The saturation field of the spin-(½, 2) Heisenberg chain

Each cell n ∈ ℤ has spins aₙ and bₙ of lengths ½ and 2 (ħ = 1), and

H = H₀ − h Sᶻ_total, with H₀ = Σₙ [aₙ·bₙ + bₙ·aₙ₊₁].

Bracket h_sat, the least h at which the polarized state is a ground state.

Upper bounds are rounded up, after adding a tiny safety margin.

The polarized state has ⟨H₀⟩ = 2 per cell. A magnon (one spin lowered by a step) of momentum k costs an eigenvalue of h + T, where the Hermitian matrix T has

T_aa = −4, T_bb = −1, T_ab = 1 + e^(−ik).

With u = cos k, det(h + T) = h² − 5h − 2u + 2. This is h(h − 5) at k = 0 and (h − 4)(h − 1) at k = π. Over all k, the largest root in h occurs at k = 0. Below it a magnon lowers the energy, so h_sat ≥ h₁ = 5, where det(h + T) = −2(u − 1).

For each spin let ν = s − Sᶻ and β = S⁺/√(2s). Then, summing the quadratic form over sites, H = const + β†(h + T)β + V, with

V = Σₙ [ν(aₙ)ν(bₙ) + ν(bₙ)ν(aₙ₊₁) + (h − 1) ν(bₙ)(ν(bₙ) − 1)/4].

At h = 5, with |A|² = A†A, β†(h + T)β = Σₙ [(1/2) |a⁺ₙ + b⁺ₙ|² + (1/2) |b⁺ₙ + a⁺ₙ₊₁|²]. Every part is nonnegative at h₁, so h_sat = h₁ exactly.

For comparison, H is the sum of the translates of

K = a₁·b₁ + b₁·a₂ − h[(1/2) (aᶻ₁ + aᶻ₂) + bᶻ₁],

whose polarized state lies below all its states with 1, 2, 3 and 4 magnons beyond h ≈ 5.00000, 4.468, 2.122 and 1.368 respectively (no larger number needs more than the highest of these), so h_sat ≤ 5.00001.

With coupling g on bₙ·aₙ₊₁, the cluster b₁…b₃ confirms each h₁ as h_sat to 0.00001:

g | h₁ | reached at
−1 | 2 | k = π
0.25 | 3.125 | k = 0
0.5 | 3.75 | k = 0
1.5 | 6.25 | k = 0
2 | 7.5 | k = 0
3 | 10 | k = 0